Is Seidl's plan optimal for four electrons with a softened Coulomb repulsion?

On a continuous line, the unit cells from x = 0 to 9 have constant densities ρ = A 0.1, B 0.1, C 0.1, D 0.2, E 0.4, F 0.7, G 0.9, H 0.9, J 0.6. Pairs at distance d repel with w = 1/√(d² + 9). V is the least mean repulsion of any plan, a joint distribution of the 4 positions with density ρ.

Bounds on V are rounded outwards (lower ones down, upper ones up), and percentages come from the printed numbers. Numbers after “at least” are rounded down, and those after “within” up, as is the constant κ.

With ∫xρ = 24.5 and ∫x²ρ ≈ 164.93, the mean d² of a pair is at most (2/3)(164.93 − 600.25/4) ≈ 9.91, which would need a fixed centre of mass. As w is falling and convex in d², V ≥ 1.379.

The running totals of ρ are 0.1, 0.2, 0.3, 0.5, 0.9, 1.6, 2.5, 3.4, 4. Seidl's plan puts particles where they reach t, t + 1, t + 2 and t + 3, for t uniform in (0, 1), moving linearly through
t | positions | repulsion, at the unrounded positions
0 | 0, 5.14, 6.44, 7.56 | 1.310
0.1 | 1, 5.29, 6.56, 7.67 | 1.367
0.2 | 2, 5.43, 6.67, 7.78 | 1.437
0.3 | 3, 5.57, 6.78, 7.89 | 1.520
0.4 | 3.5, 5.71, 6.89, 8 | 1.562
0.5 | 4, 5.86, 7, 8.17 | 1.600
0.6 | 4.25, 6, 7.11, 8.33 | 1.611
0.9 | 5, 6.33, 7.44, 8.83 | 1.640
1 | 5.14, 6.44, 7.56, 9 | 1.637
Integrating over t gives V ≤ 1.545706. The plan would be optimal if w were convex in d, but w is concave below d ≈ 2.12. The tangent at d = 3.82 stays under w down to 0, and using it on that stretch makes w convex and gives V ≥ 1.494094. The two differ because neighbours come within 1.12.

A plan on cell centres becomes a continuous one, with the same distances, when all particles slide together across their cells. This one gives V ≤ 1.5494:
probability | cells | d | repulsion, rounded
0.1 | AFHH | 5, 7, 7, 2, 2, 0 | 0.17150 + 0.13131 + 0.13131 + 0.27735 + 0.27735 + 0.33333 = 1.32215
0.1 | BFHH | 4, 6, 6, 2, 2, 0 | 0.20000 + 0.14907 + 0.14907 + 0.27735 + 0.27735 + 0.33333 = 1.38617
0.1 | CFHH | 3, 5, 5, 2, 2, 0 | 0.23570 + 0.17150 + 0.17150 + 0.27735 + 0.27735 + 0.33333 = 1.46673
0.2 | DGGJ | 3, 3, 5, 0, 2, 2 | 0.23570 + 0.23570 + 0.17150 + 0.33333 + 0.27735 + 0.27735 = 1.53093
0.1 | EFHH | 1, 3, 3, 2, 2, 0 | 0.31623 + 0.23570 + 0.23570 + 0.27735 + 0.27735 + 0.33333 = 1.67566
0.1 | EFHJ | 1, 3, 4, 2, 3, 1 | 0.31623 + 0.23570 + 0.20000 + 0.27735 + 0.23570 + 0.31623 = 1.58121
0.2 | EGGJ | 2, 2, 4, 0, 2, 2 | 0.27735 + 0.27735 + 0.20000 + 0.33333 + 0.27735 + 0.27735 = 1.64273
0.1 | FFGJ | 0, 1, 3, 1, 3, 2 | 0.33333 + 0.31623 + 0.23570 + 0.31623 + 0.23570 + 0.27735 = 1.71454

For a lower bound, take any plan and round each coordinate up or down at random, independently and without bias, to a mesh of spacing h. That adds a variance of h²/6 on average, so if w″ ≤ κ the repulsion rises by at most κh²/6 for each pair, or κh² in all. Here w″ peaks at d² = 13.5, and κ = 0.0075 suffices. Whatever the plan, each cell's weight goes equally to its ends, giving node occupations m. So for any potential u on the nodes, the rounded plan costs at least the mesh bound, Σmu + min(repulsion − Σu), minimized over all their configurations. For h = 1, with an optimal u rounded:
x = 0, 1, 2, 3, 4, 5, 6, 7, 8, 9: m = 0.05, 0.1, 0.1, 0.15, 0.3, 0.55, 0.8, 0.9, 0.75, 0.3; u = 0, 0.0551, 0.1238, 0.2104, 0.3163, 0.4253, 0.4828, 0.4861, 0.4212, 0.3122
Rounded down, Σmu is 1.61154 and the minimum is −0.08359, with particles at 0, 6, 6 and 8.

Finer meshes, with upper bounds from sliding plans across cells of side h (the best of which stands for V in gap/V), give
h | nodes | mesh bound | κh², rounded up | V ≥ | V ≤ | gap/V | time
1 | 10 | 1.5279 | 0.0075 | 1.5204 | 1.5494 | 1.9% | 0.01 s
1/2 | 19 | 1.5364 | 0.0019 | 1.5345 | 1.5417 | 0.47% | 0.02 s
1/4 | 37 | 1.53853 | 0.00047 | 1.53806 | 1.53986 | 0.12% | 0.07 s
1/8 | 73 | 1.53909 | 0.00012 | 1.53897 | 1.53943 | 0.030% | 1 s
1/16 | 145 | 1.539229 | 0.000030 | 1.539199 | 1.539312 | 0.0073% | 10 s

In the finest mesh plan, particles can coincide, and the centre of mass has variance 0.21, against 0.41 in Seidl's. A particle's mean distance to its nearest neighbour, by its cell, is (uncertified)
cell | A | B | C | D | E | F | G | H | J
Seidl's plan | 4.71 | 3.86 | 3.00 | 2.21 | 1.61 | 1.22 | 1.11 | 1.11 | 1.28
mesh plan | 5.00 | 4.18 | 3.35 | 2.77 | 1.38 | 0.87 | 0.51 | 0.52 | 1.65

The best of these bounds are 1.539199 ≤ V ≤ 1.539312, so Seidl's plan is too high by at least 0.41%. Changing the range in w = 1/√(d² + s), and taking the better of the mesh h = 1/8 and the bounds from Seidl's plan:
s | V ≥ | V ≤ | Seidl's plan | which is
1 | 2.6121 | 2.6154 | 2.6154 | within 0.13%, but not proved optimal
4 | 1.96967 | 1.97073 | 1.97274 | too high by at least 0.10%
25 | 1.05312 | 1.05328 | 1.05844 | too high by at least 0.48%
81 | 0.63353 | 0.63358 | 0.63575 | too high by at least 0.34%